A wire network of eight cells at flux 1/12 per square

· · 1 · ·
· 2 1 3 ·
· 2 4 5 5
6 7 4 · ·
8 · · · ·

Equal digits mark the unit squares of one cell, and thin wires follow the cells' outlines. With f = 1/12 flux quanta per square, bound the lowest eigenvalue λ of (−i d/ds − a)², where a is the vector potential along a wire and junctions are Kirchhoff. In a superconductor, λ sets the Little–Parks shift of Tc.

Bounds are rounded outwards (lower ones down, upper ones up). Percentages come from the printed bounds.

From the picture's lower left corner, the junctions are at A(2, 4), B(3, 4), C(2, 3), D(3, 3), E(4, 3), F(1, 2), G(2, 2), H(3, 2), I(0, 1), J(1, 1), K(2, 1). A ring of length P whose flux is δ from an integer costs at least (2πδ/P)². Share out each wire's kinetic energy among rings:

cells enclosed | wires | P | flux | level | share | share×level ≥
5 | DE DH EH | 6 | 1/6 | π²/324 | 1/6 | 0.0050
8 | IJ IJ′ | 4 | 1/12 | π²/576 | 1/3 | 0.0057
6, 8 | FI FJ IJ′ | 6 | 1/6 | π²/324 | 1/2 | 0.0152
1, 2, 3 | AB AF BE CD CG DE FG | 12 | 5/12 | 25π²/5184 | 1/6 | 0.0079
1, 2, 4 | AB AF BD DH FG GK HK | 12 | 1/2 | π²/144 | 1/6 | 0.0114
1, 4, 5 | AB AC BD CG DE EH GK HK | 14 | 1/2 | π²/196 | 1/6 | 0.0083
1, 2, 3, 7 | AB AF BE CD CG DE FJ GK JK | 14 | 1/2 | π²/196 | 1/6 | 0.0083
2, 4, 6, 7 | AC AF CD DH FI HK IJ JK | 12 | 1/2 | π²/144 | 1/3 | 0.0228
2, 6, 7, 8 | AC AF CG FI GK IJ′ JK | 12 | 5/12 | 25π²/5184 | 1/6 | 0.0079
3, 4, 5, 7 | BD BE CD CG EH FG FJ HK JK | 14 | 1/2 | π²/196 | 1/3 | 0.0167

No wire's shares may exceed 1 in all, and each wire collects share×level from every ring through it. The phase θ is for later.

wire | cells beside it | ℓ | θ = 2πf∫x dy | share used | cost per probability
AB | 1 | 3 | −π/6 | 2/3 | 0.0079 + 0.0114 + 0.0083 + 0.0083 = 0.0359
AC | 1, 2 | 1 | −π/3 | 2/3 | 0.0083 + 0.0228 + 0.0079 = 0.0390
AF | 2 | 3 | −π/3 | 1 | 0.0079 + 0.0114 + 0.0083 + 0.0228 + 0.0079 = 0.0583
BD | 1, 3 | 1 | −π/2 | 2/3 | 0.0114 + 0.0083 + 0.0167 = 0.0364
BE | 3 | 2 | −2π/3 | 2/3 | 0.0079 + 0.0083 + 0.0167 = 0.0329
CD | 1, 4 | 1 | 0 | 1 | 0.0079 + 0.0083 + 0.0228 + 0.0167 = 0.0557
CG | 2, 4 | 1 | −π/3 | 1 | 0.0079 + 0.0083 + 0.0083 + 0.0079 + 0.0167 = 0.0491
DE | 3, 5 | 1 | 0 | 2/3 | 0.0050 + 0.0079 + 0.0083 + 0.0083 = 0.0295
DH | 4, 5 | 1 | −π/2 | 2/3 | 0.0050 + 0.0114 + 0.0228 = 0.0392
EH | 5 | 4 | −5π/6 | 2/3 | 0.0050 + 0.0083 + 0.0167 = 0.0300
FG | 2, 7 | 1 | 0 | 2/3 | 0.0079 + 0.0114 + 0.0167 = 0.0360
FI | 6 | 2 | 0 | 1 | 0.0152 + 0.0228 + 0.0079 = 0.0459
FJ | 6, 7 | 1 | −π/6 | 1 | 0.0152 + 0.0083 + 0.0167 = 0.0402
GK | 4, 7 | 1 | −π/3 | 2/3 | 0.0114 + 0.0083 + 0.0083 + 0.0079 = 0.0359
HK | 4 | 2 | −π/2 | 1 | 0.0114 + 0.0083 + 0.0228 + 0.0167 = 0.0592
IJ | 6, 8 | 1 | 0 | 2/3 | 0.0057 + 0.0228 = 0.0285
IJ′ | 8 | 3 | π/6 | 1 | 0.0057 + 0.0152 + 0.0079 = 0.0288
JK | 7 | 1 | 0 | 1 | 0.0083 + 0.0228 + 0.0079 + 0.0167 = 0.0557

The cheapest wire bounds the whole, so λ ≥ 0.0285, set by IJ. From above, London's trial state has constant modulus. If its phase winds (0, 0, 0, 0, 0, 0, 0, 0) times around the cells, its loop currents 2πj obey Kirchhoff's equations, with lengths as resistances and winding − flux as the source:

6j₁ − j₂ − j₃ − j₄ = −1/6
−j₁ + 6j₂ − j₄ − j₇ = −1/6
−j₁ + 4j₃ − j₅ = −1/12
−j₁ − j₂ + 6j₄ − j₅ − j₇ = −1/6
−j₃ − j₄ + 6j₅ = −1/6
4j₆ − j₇ − j₈ = −1/12
−j₂ − j₄ − j₆ + 4j₇ = −1/12
−j₆ + 4j₈ = −1/12

Thus j ≈ (−0.0561, −0.0584, −0.0465, −0.0651, −0.0464, −0.0445, −0.0628, −0.0320), and Σj×(right side) ≈ 0.05315. Times 4π², over the total length 30, this gives λ ≤ 0.06995. The windings (0, 0, 0, 1, 0, 0, 0, 0) give the next-lowest value, 0.1624.

Solving on each wire gives an exact count. The levels below k² number Σ⌊kℓ/π⌋ plus the negative pivots of the Hermitian matrix with diagonal Σ cot kℓ and off-diagonals −Σexp(iθ)/sin kℓ.

Here every kℓ is below π, so only the pivots count.

k | pivots, A to K | count
0.2589 | 5.81, 6.20, 8.55, 10.5, 3.00, 9.74, 7.03, 2.13, 5.99, 4.06, 0.0044 | 0
0.259 | 5.81, 6.20, 8.55, 10.5, 2.99, 9.73, 7.02, 2.13, 5.98, 4.05, −0.0012 | 1

The count gives 0.067029 ≤ λ ≤ 0.067081. The rings reach 42% of that upper bound, and London's exceeds it by 4.3%.

The three methods at this and other fields:

flux f | rings' bound, best shares | λ | London's bound | windings
1/20 | 0.0130 | 0.0248 to 0.0249 | 0.0252 | (0, 0, 0, 0, 0, 0, 0, 0)
1/12 | 0.0305 | 0.067029 to 0.067081 | 0.0700 | (0, 0, 0, 0, 0, 0, 0, 0)
1/10 | 0.0404 | 0.0933 to 0.0934 | 0.101 | (0, 0, 0, 0, 0, 0, 0, 0)
1/5 | 0.0837 | 0.208 to 0.209 | 0.256 | (0, 0, 0, 1, 0, 0, 0, 0)
3/10 | 0.0964 | 0.201 to 0.202 | 0.311 | (1, 1, 0, 0, 1, 0, 0, 0)
2/5 | 0.0476 | 0.142 to 0.143 | 0.239 | (1, 1, 0, 1, 1, 1, 0, 0)
1/2 | 0.0764 | 0.131 to 0.132 | 0.282 | (1, 1, 0, 1, 1, 0, 1, 1)